The best order of 5 unequal ions in a linear harmonic trap

5 classical particles move on the x axis: 2 of kind A (charge q = 3, trap energy 1.5x²), 1 of kind B (charge q = 4, trap energy 2x²) and 2 of kind C (charge q = 6, trap energy 3x²). A pair at distance r adds qq′/r. Find the order in the ground state, and enclose its energy E₀.

Bounds, including the cost of other orders, are rounded outwards (lower ones down, upper ones up), and the closest rival's energy down and its slack up. Percentages come from the printed bounds.

Clusters first. Write each trap energy as kx²/2. The k total 22, so Lagrange's identity bounds the trap energy below by Σ_pairs kk′r²/44, and each pair can be minimized alone.
pair | number | energy | best r | minimum
AA | 1 | (9/44)r² + 9/r | 2.802 | 4.8179
AB | 2 | (3/11)r² + 12/r | 2.802 | 6.4239
AC | 4 | (9/22)r² + 18/r | 2.802 | 9.6358
BC | 2 | (6/11)r² + 24/r | 2.802 | 12.8478
CC | 1 | (9/11)r² + 36/r | 2.802 | 19.2717
So E₀ ≥ 101.17. The sum of a triple's three such pair energies has the minimum (certified as below) ABA 19.554 (×1), ACA 26.264 (×2), ACB 31.669 (×4), ACC 42.348 (×2), BCC 49.808 (×1). Each pair lies in 3 triples, and dividing the total by 3 gives E₀ ≥ 111.08. The 5 clusters of 4, divided by 3, give 118.92.

In a fixed order each pair energy is convex in x′ − x, so it lies above its tangent at trial positions, a constant force qq′/r². The particles then decouple. With G the net force on one from the others, minimizing kx²/2 − Gx gives E ≥ E_trial − Σ (kx − G)²/(2k) for that whole order. Take ABCCA at −3.15, −1.76, −0.25, 1.46, 3.08. For each later particle, a row gives the distance, the pair energy and the force on that particle.
A₁ | 1.39, 8.63309, 6.211 | 2.9, 6.2069, 2.14 | 4.61, 3.90456, 0.847 | 6.23, 1.44462, 0.232
B₂ | 1.51, 15.89404, 10.526 | 3.22, 7.45342, 2.315 | 4.84, 2.47934, 0.512
C₃ | 1.71, 21.05263, 12.311 | 3.33, 5.40541, 1.623
C₄ | 1.62, 11.11111, 6.859
particle | G | kx | slack
A₁ | −9.43 | −9.45 | 6.67×10⁻⁵
B₂ | −7.142 | −7.04 | 0.00130
C₃ | −1.268 | −1.5 | 0.00449
C₄ | 8.614 | 8.76 | 0.00178
A₅ | 9.226 | 9.24 | 3.27×10⁻⁵
The rows' pair energies sum to 20.18917 + 25.8268 + 26.45804 + 11.11111, and the trap adds 41.89085. The minimum for ABCCA is therefore in [125.4683, 125.4760].

trial for ABCCA | lower | upper | gap/E₀
equal spacing 1.6 from −3.3, matched to the equilibrium | 123.3 | 126.0 | 2.2%
equilibrium rounded to 0.1 | 124.60 | 125.59 | 0.79%
equilibrium rounded to 0.01 | 125.4683 | 125.4760 | 0.0061%
equilibrium rounded to 0.001 | 125.475051 | 125.475104 | 4.2×10⁻⁵%
Measured from the final upper bound, the cluster bounds leave 19%, 11% and 5.2%.

The closest rival, AACCB, taken at −3.18, −1.93, −0.52, 1.17, 2.85, has the unbalanced forces −0.045, 0.098, −3×10⁻⁵, −0.095, 0.072, so it can't go below its energy less its slack, 125.805 − 0.004 = 125.801. Certifying all 16 orders (up to reflection) at their equilibria, in interval arithmetic, took 0.02 s.
rank | order | spacings | E, at least
1 | ABCCA | 1.39, 1.52, 1.70, 1.62 | 125.475097
2 | AACCB | 1.25, 1.41, 1.69, 1.69 | 125.805
3 | ACBCA | 1.61, 1.48, 1.48, 1.61 | 125.841
4 | ACCAB | 1.62, 1.70, 1.38, 1.32 | 125.960
5 | ACACB | 1.61, 1.36, 1.35, 1.67 | 126.325
6 | AACBC | 1.25, 1.40, 1.47, 1.58 | 126.87
7 | ABCAC | 1.38, 1.50, 1.35, 1.44 | 126.95
8 | AABCC | 1.24, 1.20, 1.46, 1.80 | 127.03
9 | ABACC | 1.37, 1.18, 1.33, 1.80 | 127.21
10 | ACBAC | 1.60, 1.46, 1.15, 1.43 | 127.44
11 | BACAC | 1.31, 1.37, 1.35, 1.44 | 127.45
12 | ACABC | 1.60, 1.34, 1.14, 1.56 | 127.51
13 | BAACC | 1.29, 1.06, 1.32, 1.79 | 127.76
14 | BCAAC | 1.66, 1.32, 1.04, 1.42 | 127.99
15 | CABAC | 1.42, 1.14, 1.14, 1.42 | 129.08
16 | CAABC | 1.41, 1.02, 1.12, 1.55 | 129.22
The first equilibrium's energy is at most 125.475098. So 125.475097 ≤ E₀ ≤ 125.475098, and the ground state is ABCCA. Any inequivalent order costs at least 0.32 more, about 0.26% of E₀.